The best shape of cluster for the spinless t–V model on a two-dimensional net with four-rings, 12-rings and six sites per cell at n = 1/3

Spinless fermions move on an infinite two-dimensional lattice with sites A, B, C, D, E and F in each cell. Each cell's bonds, with the far end's cell offset in brackets, are of three types:
  α: A–B, A–B(1,0)
  β: B–E, A–F(0,1)
  γ: C–E, C–F, D–E, D–F
Coordination numbers are 3 for A, B, E and F, and 2 for C and D.

  H = Σ_bonds [−t T_ij + V n_i n_j],

with T_ij = c†_i c_j + h.c. and n_i = c†_i c_i. Here t = 1 and V = 3. There are n = 1/3 fermions per site, or 2 per cell, and e is the ground-state energy per site.

Which of these clusters of eight sites gives the highest lower bound on e? Sites are named by position, so B10 is site B of cell (1,0).
  (a) A00 B00 C00 E00 A10 B10 A20 B20
  (b) A00 B00 B01 C01 E01 F01 A10 B10
  (c) A00 B00 C00 E00 F00 C01 F01 B10
  (d) A00 B00 C00 E00 C01 F01 B10 E10
  (e) A00 B00 C00 E00 F00 B10 C10 E10
  (f) A00 B00 E00 C01 D01 F01 B10 E10
  (g) A00 B00 C00 D00 E00 F00 B10 E10
  (h) A00 A01 B01 C01 D01 E01 F01 B10
  (i) A00 B00 B01 C01 D01 E01 F01 B10

Bounds are rounded outwards (lower ones down, upper ones up). Gaps come from the printed numbers.

Averaging a ground state over the lattice's symmetries keeps its energy and gives equivalent terms equal means. The equivalent sites are A ~ B, C ~ D and E ~ F. So if a cluster operator h has the same total coefficient, for each type of term, as one cell of H − μ Σ n_i, then 6e − 2μ = ⟨h⟩, which is at least the lowest level λ of h over all sectors of particle number. Each bound has its own best μ, and a cluster's means refer to a mixture of the lowest states of h with the right density. A cell has two α bonds, two β bonds and four γ bonds, so with the sites numbered as listed, equal weights are:
cluster | bonds | shape | weight of a bond (α, β, γ) | of a site (A, C, E)
(a) | α 12 16 56 58 78, β 24, γ 34 | path | 2/5, 2, 4 | 1/3, 2, 2
(b) | α 12 18 78, β 16 35, γ 45 46 | tree | 2/3, 1, 2 | 2/5, 2, 1
(c) | α 12 18, β 17 24, γ 34 35 67 | tree | 1, 1, 4/3 | 2/3, 1, 2/3
(d) | α 12 17, β 16 24 78, γ 34 56 | tree | 1, 2/3, 2 | 2/3, 1, 2/3
(e) | α 12 16, β 24 68, γ 34 35 78 | path | 1, 1, 4/3 | 2/3, 1, 2/3
(f) | α 12 17, β 16 23 78, γ 46 56 | tree | 1, 2/3, 2 | 2/3, 1, 2/3
(g) | α 12 17, β 25 78, γ 35 36 45 46 | 4-ring, four dangling sites | 1, 1, 1 | 2/3, 1, 2/3
(h) | α 18 23, β 17 36, γ 46 47 56 57 | 4-ring, four dangling sites | 1, 1, 1 | 1/2, 1, 1
(i) | α 12 18, β 17 36, γ 46 47 56 57 | 4-ring, four dangling sites | 1, 1, 1 | 1/2, 1, 1

Upper bounds come from trial states. Uncorrelated sites, filled at random, have energy 4/9. A Hartree–Fock state (densities that differ by up to 0.61 on equivalent sites) gives e ≤ −0.4306. Separate strips holding 15/16 of the bonds, in matrix-product states of bond dimension 120, give e ≤ −0.4361. A gap is the distance from a lower bound to −0.4361, relative to the energy 4/9 + 0.4361 ≈ 0.8805 gained over the uncorrelated sites.

Each bound is at its best μ. N lists the particle numbers in one optimal mixture, with uncertified probabilities.
cluster | equal weights | optimized weights | gap | N | seconds
(a) | −0.8449 | −0.7823 | 39% | 1 (0.13), 2 (0.81), 3 (0.05), others (0.01) | 0.2
(b) | −0.6801 | −0.6561 | 25% | 2 (0.60), 3 (0.37), 4 (0.03) | 0.2
(c) | −0.6942 | −0.6787 | 28% | 2 (0.42), 3 (0.58) | 0.2
(d) | −0.8048 | −0.7611 | 37% | 2 (0.39), 3 (0.61) | 0.3
(e) | −0.7243 | −0.6974 | 30% | 2 (0.37), 3 (0.63) | 0.2
(f) | −0.7460 | −0.6290 | 22% | 2 (0.28), 3 (0.72) | 0.2
(g) | −0.6335 | −0.5872 | 17% | 2 (0.21), 3 (0.79) | 0.2
(h) | −0.6390 | −0.6348 | 23% | 2 (0.05), 3 (0.95) | 0.1
(i) | −0.5593 | −0.5265 | 10% | 2 (0.54), 3 (0.20), 4 (0.26) | 0.1

Cluster (i) is best either way. Reweighting helps (f) most, by 0.1170.

The weights of (a), at μ = −0.81, round to
  h = −2 T_12 − 2 T_24 − 4 T_34 + 3.94 n_1 n_2 + 2.06 n_1 n_6 + 6 n_2 n_4 + 12 n_3 n_4 + 0.54 n_1 + 1.15 n_2 − 0.07 n_6 + 1.62 n_3 + 1.62 n_4.
With 0, 1, 2, … fermions the lowest levels are about 0.00, −3.073, −3.075, −3.075, −3.075, −3.075, −1.71, 6.94, 28.86. The proved minimum gives e ≥ [−3.0755 − 0.81 × 2]/6 ≥ −0.7826. A separate certificate, not shown, has less rounded coefficients, and its own minimum over all particle numbers gives −0.7823.

The weights of (g), at μ = 0.63, round to
  h = −1.14 T_12 − 0.86 T_17 − 1.88 T_25 − 0.12 T_78 − 2.92(T_35 + T_45)/2 − 1.08(T_36 + T_46)/2 + 4.47 n_1 n_2 + 1.53 n_1 n_7 + 4.83 n_2 n_5 + 1.17 n_7 n_8 + 6.66(n_3 n_5 + n_4 n_5)/2 + 5.34(n_3 n_6 + n_4 n_6)/2 − 0.34 n_1 − 0.77 n_2 − 0.15 n_7 − 1.26(n_3 + n_4)/2 − 0.72 n_5 − 0.44 n_6 − 0.1 n_8.
The levels are about 0.00, −3.65, −4.785, −4.783, −4.34, −2.91, 1.83, 7.86, 20.22. The proved minimum gives e ≥ [−4.7847 + 0.63 × 2]/6 ≥ −0.5875. A separate certificate with less rounded coefficients gives −0.5872.

For (i), at μ = 0.96, h is the sum over rows of the coefficient times the average of the operators.
operators | equal share | mean at equal shares (uncertified) | optimized coefficient, rounded
T_ij on β bonds, total −2:
  T_17 | 1/2 | 0.29 | −1.6
  T_36 | 1/2 | 0.72 | −0.4
T_ij on γ bonds, total −4:
  T_46, T_56 | 1/2 | 0.32 | −1.72
  T_47, T_57 | 1/2 | 0.52 | −2.28
n_i n_j on β bonds, total 6:
  n_1 n_7 | 1/2 | 0.07 | 4.59
  n_3 n_6 | 1/2 | 0.03 | 1.41
n_i n_j on γ bonds, total 12:
  n_4 n_6, n_5 n_6 | 1/2 | 0.03 | 4.56
  n_4 n_7, n_5 n_7 | 1/2 | 0.01 | 7.44
n_i on A and B, total −1.92:
  n_1 | 1/4 | 0.36 | −0.63
  n_2, n_8 | 1/2 | 0.31 | −1.09
  n_3 | 1/4 | 0.59 | −0.2
n_i on E and F, total −1.92:
  n_6 | 1/2 | 0.34 | −0.68
  n_7 | 1/2 | 0.40 | −1.24
The terms that leave no choice add −2(T_12 + T_18)/2 + 6(n_1 n_2 + n_1 n_8)/2 − 1.92(n_4 + n_5)/2.
The levels are about 0.00, −3.59, −5.081, −5.079, −5.076, −4.75, −0.24, 5.90, 18.24. The proved minimum gives e ≥ [−5.0814 + 0.96 × 2]/6 = −0.5269. A separate certificate with less rounded coefficients gives −0.5265. Equal weights let ⟨T_36⟩ exceed ⟨T_17⟩ by 0.43, and the optimum brings both to about 0.43.

The gap 0.0904 of (i) splits among the terms of H by the difference of their uncertified means:
term | coefficient per site | mean in the bound | in the best trial state | part of the gap
T_ij on α bonds | −1/3 | 0.5225 | 0.2245 | 0.099
T_ij on β bonds | −1/3 | 0.4250 | 0.5894 | −0.055
T_ij on γ bonds | −2/3 | 0.4338 | 0.4087 | 0.017
n_i n_j on α bonds | 1 | 0.0149 | 0.0322 | 0.017
n_i n_j on β bonds | 1 | 0.0280 | 0.0246 | −0.003
n_i n_j on γ bonds | 2 | 0.0178 | 0.0254 | 0.015

Two shapes can share H, each adding its own λ. Pairing (i) with (a), (b), (c), (d), (e), (f), (g) or (h) gains nothing at this precision.

Result: −0.5265 ≤ e ≤ −0.4361, a gap of 10%. The lower bound comes from the separate certificate for cluster (i).

With V set to zero, the optimized bounds become (a) −0.8133, (b) −0.7331, (c) −0.7462, (d) −0.7881, (e) −0.7651, (f) −0.7357, (g) −0.7133, (h) −0.7406 and (i) −0.6719, so the lead is unchanged.